Lower bounds from smaller clusters, for a biexciton with hole masses 1.5 and 1 and electron mass 1 in a plane

Four point charges move in a continuous plane, with H = Σ pᵢ²/2mᵢ + Σᵢ<ⱼ qᵢqⱼ/rᵢⱼ and ħ = 1. Particles 1 to 4 have charges +1, +1, −1, −1 and masses 1.5, 1, 1, 1. E is the bottom of the spectrum, at zero total momentum, with identical particles symmetric in space. Labels such as 13 name groups of particles. Bound E by splitting H.

Bounds are rounded outwards (lower ones down, upper ones up). Gaps, and percentages of them, come from the printed numbers.

If H is split into pieces, E is at least the sum of their ground energies. An attraction −g/r with kinetic energy νk²/2, where the momentum k is conjugate to the separation, has the ground energy −2g²/ν. An isolated pair has ν = 1/mᵢ + 1/mⱼ:
attracting pairs | g | ν | energy alone
13, 14 | 1 | 5/3 | −1.2
23, 24 | 1 | 2 | −1

Drop the repulsions (12, 34) and divide each particle's kinetic energy equally among its attractions. Rounded down, the pairs get ν₁₃ = ν₁₄ = 5/6; ν₂₃ = ν₂₄ = 1, so E ≥ −2[2 × 1/(5/6) + 2 × 1/1] = −8.8000. Better, particle 1 gives 0.5 to 13 and 0.5 to 14; 2 gives 0.5 to 23 and 0.5 to 24; 3 gives 0.58 to 13 and 0.42 to 23; 4 gives 0.58 to 14 and 0.42 to 24. Then ν₁₃ = ν₁₄ = 0.9133; ν₂₃ = ν₂₄ = 0.92, and E ≥ −2[2 × 1/0.9133 + 2 × 1/0.92] ≥ −8.7276.

At zero total momentum p₁ can be eliminated, and any combination Σcₙpₙ with cⱼ − cᵢ = 1 (and c₁ = 0) is conjugate to the separation of i and j. A semidefinite program picks
k₁₃ = 0.517p₂ + p₃ + 0.331p₄, ν₁₃ = 1.267
k₁₄ = 0.517p₂ + 0.331p₃ + p₄, ν₁₄ = 1.267
k₂₃ = −0.597p₂ + 0.403p₃ − 0.155p₄, ν₂₃ = 1.387
k₂₄ = −0.597p₂ − 0.155p₃ + 0.403p₄, ν₂₄ = 1.387
To three decimals, Σνk² is 1.666p₂² + 1.664p₃² + 1.664p₄² + 1.333p₂·p₃ + 1.333p₂·p₄ + 1.331p₃·p₄, and twice the kinetic energy is 1.667p₂² + 1.667p₃² + 1.667p₄² + 1.333p₂·p₃ + 1.333p₂·p₄ + 1.333p₃·p₄. Unrounded, the latter minus the former is positive semidefinite. So E ≥ −2[2 × 1/1.267 + 2 × 1/1.387] ≥ −6.0410.

A triple can also keep part of a repulsion. Each takes a positive part of the kinetic form, which fixes its three ν (rounded here, with their shares of the isolated values; the rest of each is spent in triples that lack that pair). Its energy is at least inf (hφ)/φ for its Hamiltonian h and any φ > 0 (Barta). Here log φ is a polynomial of 255 terms in compactified distances, and Bernstein expansions verify the infimum. With optimized shares:
134: potential −0.54/r₁₃ − 0.54/r₁₄ + 0.6/r₃₄, with ν₁₃ = 0.8211 (49%), ν₁₄ = 0.8211 (49%), ν₃₄ = 0.2409 (12%). Its pair 13 alone would have −0.7103, and the triple is above −0.79741.
234: potential −0.41/r₂₃ − 0.41/r₂₄ + 0.4/r₃₄, with ν₂₃ = 0.7712 (39%), ν₂₄ = 0.7712 (39%), ν₃₄ = 0.1253 (6.3%). Its pair 23 alone would have −0.4359, and the triple is above −0.54471.
123 (and likewise 124): potential −0.46/r₁₃ − 0.59/r₂₃ + 0.5/r₁₂, with ν₁₃ = 0.7815 (47%), ν₂₃ = 1.0929 (55%), ν₁₂ = 0.1894 (11%). Its pair 23 alone would have −0.6370, and the triple is above −0.75602, by a smaller φ of 107 terms.
So E ≥ −0.79741 − 0.54471 − 2 × 0.75602 ≥ −2.8542.

From above, 200 correlated Gaussians give E ≤ −2.4135, in ball arithmetic. Relative to that energy:
pieces | E ≥ | gap | seconds
pairs, equal shares | −8.8000 | 265% | –
pairs, tuned shares | −8.7276 | 262% | –
pairs, mixed momenta | −6.0410 | 150% | 0.03
triples | −2.8542 | 18% | 200
Thus −2.8542 ≤ E ≤ −2.4135, from the row for triples. Triples close 88% of the gap that pairs leave.

The rest is uncertified. The triples' own trial energies add up to −2.7959, so up to about 13% of their gap comes from bounding them, and the rest from the splitting. With the repulsions dropped, the best triples would give about −5.80. In the Gaussian state the repulsion is 0.944 (12) and 0.946 (34), or 52% of the pairs' gap of 3.6275. Each triple's mean in that state exceeds its bound. The last column is the loss, relative to |E|, of the best splitting without that triple and its copies.
triple | mean | excess, over all copies | loss without it
134 | −0.68853 | 0.10888 | 12%
234 | −0.44506 | 0.09965 | 6.8%
123 (×2) | −0.63998 | 0.23208 | 52%

The relaxations' optimal ⟨1/r⟩, beside the Gaussian state's:
pairs | coupling | pairs' optimum | triples' optimum | Gaussians
12 | +1 | dropped | 0.83 | 0.944
13, 14 | −1 | 3.16 | 1.9 | 1.80
23, 24 | −1 | 2.88 | 1.7 | 1.56
34 | +1 | dropped | 0.79 | 0.946